Sturm sequences for ten atoms in a Kerr cavity with six excitations

A boson a and a spin 5 have H = Ua†²a² + δa†a + g(a†S⁻ + aS⁺), with a†a + Sᶻ = 1. Enclose the two lowest levels E₀ and E₁ for
  (a) U = −2, δ = 1, g = 2
  (b) U = 1, δ = 4, g = 3
  (c) U = 2, δ = −6, g = 1
  (d) U = −2, δ = −3, g = 1

Bounds are rounded outwards (lower ones down, upper ones up), and square roots are rounded up. Percentages come from the rounded numbers as printed, and are rounded up.

(a) In the states with k photons, for k = 0 to 6, H is tridiagonal, and the squared element from k to k + 1 is cₖ = g²(k + 1)(6 − k)(k + 5). The diagonal is d = (0, 1, −2, −9, −20, −35, −54), and c = (120, 240, 336, 384, 360, 240). With √c ≤ (11, 15.5, 18.4, 19.6, 19, 15.5), Gershgorin gives E₀ ≥ −69.5. Gaussian elimination writes H − E as a sum of squares, weighted by the pivots q₀ = d₀ − E and qₖ₊₁ = dₖ₊₁ − E − cₖ/qₖ. By Sylvester's law of inertia, as many are negative as there are levels below E. They are exact fractions, shown rounded:
E | pivots (rounded) | levels below E
−65.5 | 65.50, 64.67, 59.79, 50.88, 37.95, 21.01, 0.08 | 0
−65.4 | 65.40, 64.57, 59.68, 50.77, 37.84, 20.89, −0.09 | 1
−44.7 | 44.70, 43.02, 37.12, 26.65, 10.29, −25.28, 0.19 | 1
−44.6 | 44.60, 42.91, 37.01, 26.52, 10.12, −25.97, −0.16 | 2
So −65.5 < E₀ < −65.4 and −44.7 < E₁ < −44.6. E₁ − E₀ is 20.8 to within 0.5%.

(b) The diagonal is d = (0, 4, 10, 18, 28, 40, 54), and c = (270, 540, 756, 864, 810, 540). With √c ≤ (16.5, 23.3, 27.5, 29.4, 28.5, 23.3), Gershgorin gives E₀ ≥ −40.8.
E | pivots (rounded) | levels below E
−32.5 | 32.50, 28.19, 23.35, 18.12, 12.81, 9.27, 28.26 | 0
−32.4 | 32.40, 28.07, 23.16, 17.76, 11.74, 3.43, −70.85 | 1
−14.9 | 14.90, 0.78, −668.12, 34.03, 17.51, 8.65, 6.44 | 1
−14.8 | 14.80, 0.56, −945.10, 33.60, 17.09, 7.39, −4.25 | 2
So −32.5 < E₀ < −32.4 and −14.9 < E₁ < −14.8. E₁ − E₀ is 17.6 to within 0.6%.

(c) The diagonal is d = (0, −6, −8, −6, 0, 10, 24), and c = (30, 60, 84, 96, 90, 60). With √c ≤ (5.5, 7.8, 9.2, 9.8, 9.5, 7.8), Gershgorin gives E₀ ≥ −25.
E | pivots (rounded) | levels below E
−21.1 | 21.10, 13.68, 8.71, 5.46, 3.52, 5.51, 34.21 | 0
−21 | 21.00, 13.57, 8.58, 5.21, 2.57, −4.03, 59.87 | 1
−12.1 | 12.10, 3.62, −12.47, 12.84, 4.62, 2.62, 13.22 | 1
−12 | 12.00, 3.50, −13.14, 12.39, 4.25, 0.84, −35.72 | 2
So −21.1 < E₀ < −21 and −12.1 < E₁ < −12. E₁ − E₀ is 9 to within 1.2%.

(d) The diagonal is d = (0, −3, −10, −21, −36, −55, −78), and c = (30, 60, 84, 96, 90, 60). With √c ≤ (5.5, 7.8, 9.2, 9.8, 9.5, 7.8), Gershgorin gives E₀ ≥ −85.8.
E | pivots (rounded) | levels below E
−80.6 | 80.60, 77.23, 69.82, 58.40, 42.96, 23.50, 0.05 | 0
−80.5 | 80.50, 77.13, 69.72, 58.30, 42.85, 23.40, −0.06 | 1
−57.1 | 57.10, 53.57, 45.98, 34.27, 18.30, −2.82, 0.39 | 1
−57 | 57.00, 53.47, 45.88, 34.17, 18.19, −2.95, −0.64 | 2
So −80.6 < E₀ < −80.5 and −57.1 < E₁ < −57. E₁ − E₀ is 23.5 to within 0.5%.